The best order of 6 unequal line charges in a linear harmonic trap

6 classical particles move on the x axis: 2 of kind A (charge q = 1, trap energy 0.5x²), 1 of kind B (charge q = 2, trap energy x²), 2 of kind C (charge q = 4, trap energy 2x²) and 1 of kind D (charge q = 9, trap energy 4.5x²). A pair at distance r adds −qq′ ln r. Find the order in the ground state, and enclose its energy E₀.

Bounds, including the cost of other orders, are rounded outwards (lower ones down, upper ones up), and the closest rival's energy down and its slack up. Percentages come from the printed bounds.

Clusters first. Write each trap energy as kx²/2. The k total 21, so Lagrange's identity bounds the trap energy below by Σ_pairs kk′r²/42, and each pair can be minimized alone.
pair | number | energy | best r | minimum
AA | 1 | (1/42)r² − ln r | 4.583 | −1.0223
AB | 2 | (1/21)r² − 2 ln r | 4.583 | −2.0445
AC | 4 | (2/21)r² − 4 ln r | 4.583 | −4.0890
AD | 2 | (3/14)r² − 9 ln r | 4.583 | −9.2004
BC | 2 | (4/21)r² − 8 ln r | 4.583 | −8.1781
BD | 1 | (3/7)r² − 18 ln r | 4.583 | −18.4007
CC | 1 | (8/21)r² − 16 ln r | 4.583 | −16.3562
CD | 2 | (6/7)r² − 36 ln r | 4.583 | −36.8014
So E₀ ≥ −164.59. The sum of a triple's three such pair energies has the minimum (certified as below) ABA −4.629 (×1), ACA −8.599 (×2), ADA −18.723 (×1), ACB −13.239 (×4), ADB −28.332 (×2), ACC −22.749 (×2), ADC −47.737 (×4), BCC −29.469 (×1), BDC −58.928 (×2), CDC −81.895 (×1). Each pair lies in 4 triples, and dividing the total by 4 gives E₀ ≥ −153.96. The 15 clusters of 4, divided by 6, give −145.15. The 6 clusters of 5, divided by 4, give −138.45.

In a fixed order each pair energy is convex in x′ − x, so it lies above its tangent at trial positions, a constant force qq′/r. The particles then decouple. With G the net force on one from the others, minimizing kx²/2 − Gx gives E ≥ E_trial − Σ (kx − G)²/(2k) for that whole order. Take AACDCB at −5.26, −4.39, −2.92, 0, 2.93, 4.78. For each later particle, a row gives the distance, the pair energy and the force on that particle.
A₁ | 0.87, 0.13926, 1.1494 | 2.34, −3.4006, 1.7094 | 5.26, −14.94118, 1.711 | 8.19, −8.41166, 0.4884 | 10.04, −4.61315, 0.1992
A₂ | 1.47, −1.54105, 2.7211 | 4.39, −13.31396, 2.0501 | 7.32, −7.96244, 0.5464 | 9.17, −4.43187, 0.2181
C₃ | 2.92, −38.57701, 12.3288 | 5.85, −28.26307, 2.735 | 7.7, −16.32976, 1.039
D₄ | 2.93, −38.70009, 12.2867 | 4.78, −28.15993, 3.7657
C₅ | 1.85, −4.92149, 4.3243
particle | G | kx | slack
A₁ | −5.2574 | −5.26 | 3.4×10⁻⁶
A₂ | −4.3863 | −4.39 | 6.8×10⁻⁶
C₃ | −11.6723 | −11.68 | 7.4×10⁻⁶
D₄ | 0.0375 | 0 | 7.8×10⁻⁵
C₅ | 11.7322 | 11.72 | 1.9×10⁻⁵
B₆ | 9.5463 | 9.56 | 4.7×10⁻⁵
The rows' pair energies sum to −31.22733 − 27.24932 − 83.16984 − 66.86002 − 4.92149, and the trap adds 80.54085. The minimum for AACDCB is therefore in [−132.88732, −132.88715].

trial for AACDCB | lower | upper | gap/(Σ_pairs qq′)
equal spacing 2 from −5.8, matched to the equilibrium | −160 | −120 | 25%
equilibrium rounded to 0.1 | −132.922 | −132.873 | 0.030%
equilibrium rounded to 0.01 | −132.88732 | −132.88715 | 0.00011%
equilibrium rounded to 0.001 | −132.8872514 | −132.8872462 | 3.2×10⁻⁶%
Here Σ_pairs qq′ = 161. Measured from the final upper bound, the cluster bounds leave 20%, 13%, 7.6% and 3.5%.

The closest rival, ABCDCA, taken at −5.26, −4.11, −2.41, 0.46, 3.46, 5.14, has the unbalanced forces −0.011, 0.041, −0.05, −0.007, 0.02, 0.006, so it can't go below its energy less its slack, −132.8346 − 0.0009 = −132.8355. Certifying all 90 orders (up to reflection) at their equilibria, in interval arithmetic, took 0.1 s. The table has the lowest 14 and the highest two.
rank | order | spacings | E, at least
1 | AACDCB | 0.87, 1.47, 2.92, 2.93, 1.85 | −132.8872480
2 | ABCDCA | 1.16, 1.69, 2.87, 3.00, 1.68 | −132.8348
3 | ACADCB | 1.65, 1.40, 2.13, 2.93, 1.85 | −132.748
4 | ACDCAB | 1.68, 3.00, 2.87, 1.38, 1.06 | −132.721
5 | ACDACB | 1.68, 3.00, 2.10, 1.35, 1.82 | −132.658
6 | ACBDCA | 1.65, 1.63, 2.38, 3.00, 1.68 | −132.639
7 | ABDCCA | 1.20, 2.62, 2.84, 2.06, 1.65 | −132.526
8 | AACDBC | 0.87, 1.47, 2.92, 2.42, 1.72 | −132.493
9 | ABCDAC | 1.16, 1.69, 2.87, 2.18, 1.47 | −132.483
10 | ACCDAB | 1.65, 2.06, 2.84, 2.28, 1.13 | −132.440
11 | AABDCC | 0.85, 1.03, 2.50, 2.86, 2.16 | −132.402
12 | ABADCC | 1.16, 1.02, 2.18, 2.85, 2.16 | −132.387
13 | BACDAC | 1.06, 1.38, 2.87, 2.18, 1.47 | −132.368
14 | ACADBC | 1.65, 1.40, 2.13, 2.42, 1.72 | −132.352
89 | CBAACD | 1.60, 0.82, 0.59, 1.18, 2.84 | −129.10
90 | CCAABD | 2.09, 1.18, 0.59, 0.81, 2.34 | −129.06
The first equilibrium's energy is at most −132.8872479. So −132.8872480 ≤ E₀ ≤ −132.8872479, and the ground state is AACDCB. Any inequivalent order costs at least 0.052 more, about 0.032% of Σ_pairs qq′.